Stretching zero-point energy of diiodoacetylene

Consider the 3 bonds of diiodoacetylene (SMILES IC#CI), leaving out all other motion: 1 and 2 are C–I (1.990 Å, a = 1.53 Å⁻¹); 3 is C–C (1.207 Å, a = 1.95 Å⁻¹). With Δrᵢ a bond's extension and aᵢ its Morse parameter, let xᵢ = aᵢΔrᵢ ∈ ℝ, pᵢ = −i∂/∂xᵢ and yᵢ = 1 − exp(−xᵢ). Wilson's kinetic matrix and B3LYP/def2-TZVPP force constants, rounded and without couplings under 0.4%, give symmetric matrices g and f. In cm⁻¹, H = p·gp + y·fy, with

p·gp = 3.599(p₁² + p₂²) + 10.68p₃² − 8.382(p₁p₃ + p₂p₃),
y·fy = 37280(y₁² + y₂²) + 106800y₃² − 624.5y₁y₂ + 3650(y₁y₃ + y₂y₃).

Bound its lowest eigenvalue E. All claims are about this model, not about experiment.

Bounds, including any figure marked "at least", are rounded outwards (lower ones down, upper ones up); within lower bounds, ε and d·η/2 are rounded up, while the full N is shrunk slightly. The percentages below come from the printed numbers.

Uncoupled, each bond would be a Morse oscillator with energy √(gᵢᵢfᵢᵢ) − gᵢᵢ/4, in all 2·365.393 + 1065.330 = 1796.116. Since |2gᵢⱼpᵢpⱼ| ≤ ε(gᵢᵢpᵢ² + gⱼⱼpⱼ²) for ε = |gᵢⱼ|/√(gᵢᵢgⱼⱼ), and likewise for f, paying for the cross terms leaves the shares (0.324, 0.324, −0.352) of the gᵢᵢ and (0.962, 0.962, 0.942) of the fᵢᵢ. With a share that is negative, this way of separating the bonds gives no useful bound.

Completing a square with any vector field F(x) gives p·gp ≥ div F − F·g⁻¹F. Take F = N(y − η) for a matrix N with diagonal d, so that div F = Σdᵢ(1 − yᵢ), and put η = f⁻¹d/2. What remains is a quadratic form, and

E ≥ tr N − d·η/2 whenever f − Nᵀg⁻¹N ⪰ 0.

For N = diag(64.6, 64.6, 261.2) that matrix has the pivots 30000, 28600, 46.7, and E ≥ 390.4 − 0.21. The choice N = √(gf) makes the matrix vanish. Its trace is half the sum of the harmonic frequencies 205.7, 735.6, 2220.4, which before their rounding is at least 1580.86. It has d = (279.52, 279.52, 1021.83) and η = (0.00355, 0.00355, 0.00466), whose unrounded values give d·η/2 ≤ 3.38. A rounded version that passes the test exactly is N = [279.51, −88.31, −363.57; −88.31, 279.51, −363.57; −111.65, −111.65, 1021.82], which gives 1577.46.

From above, take the product of exp(−bᵢ(1 − mᵢ)xᵢ + bᵢyᵢ), with b = (101.8, 101.8, 100) and means ⟨y⟩ = m = (0.00472, 0.00472, 0.00484). Its energy is 896.06 (kinetic) + 895.90 (variances) + 4.32 (m·fm). Ritz's method multiplies it by polynomials in y. Each distance below is to the best opposite bound, 1577.48 or 1577.84, relative to the anharmonic correction 3.38.

method | bound | distance | time
N diagonal | ≥ 390.19 | 35100% | 20 ms
N on bonds that meet (7 entries) | ≥ 1435.3 | 4220% | 20 ms
N full (9 entries) | ≥ 1577.48 | 11% | 3 ms
degree 0 (1 function) | ≤ 1796.3 | 6470% | 20 ms
degree 2 (10 functions) | ≤ 1641.1 | 1880% | 20 ms
degree 4 (35 functions) | ≤ 1603.5 | 770% | 20 ms
degree 6 (84 functions) | ≤ 1589.5 | 356% | 20 ms
degree 8 (165 functions) | ≤ 1583.4 | 175% | 30 ms
degree 12 (455 functions) | ≤ 1579.2 | 51% | 30 ms
degree 16 (969 functions) | ≤ 1578.09 | 18% | 50 ms
degree 24 (2925 functions) | ≤ 1577.84 | 11% | 100 ms
degree 40 (12341 functions) | ≤ 1577.84 | 11% | 800 ms

So 1577.48 ≤ E ≤ 1577.84 for diiodoacetylene, and the uncoupled value is too high by at least 210.

Forcing some entries of N to zero, and maximizing its trace again, shows what the 2 kinds of pair with the largest |NᵢⱼNⱼᵢ| are worth; the loss is the fall in the lower bound. Couplings are relative to the geometric mean of the diagonal, and the correlation of the y's is the Ritz state's.

pairs | bonds | in g | in f | correlation | loss
(1,3) (2,3) | C–I, C–C | −0.676 | 0.029 | −0.406 | 870
(1,2) | C–I, C–I | 0 | −0.008 | −0.277 | 140

Gaps and ratios use the printed bounds unless stated. Intermediate decimals and uncertified values are each rounded from full precision. The final lower bound is that of the full N, kept to eight decimals. The rounded N that is printed proves less.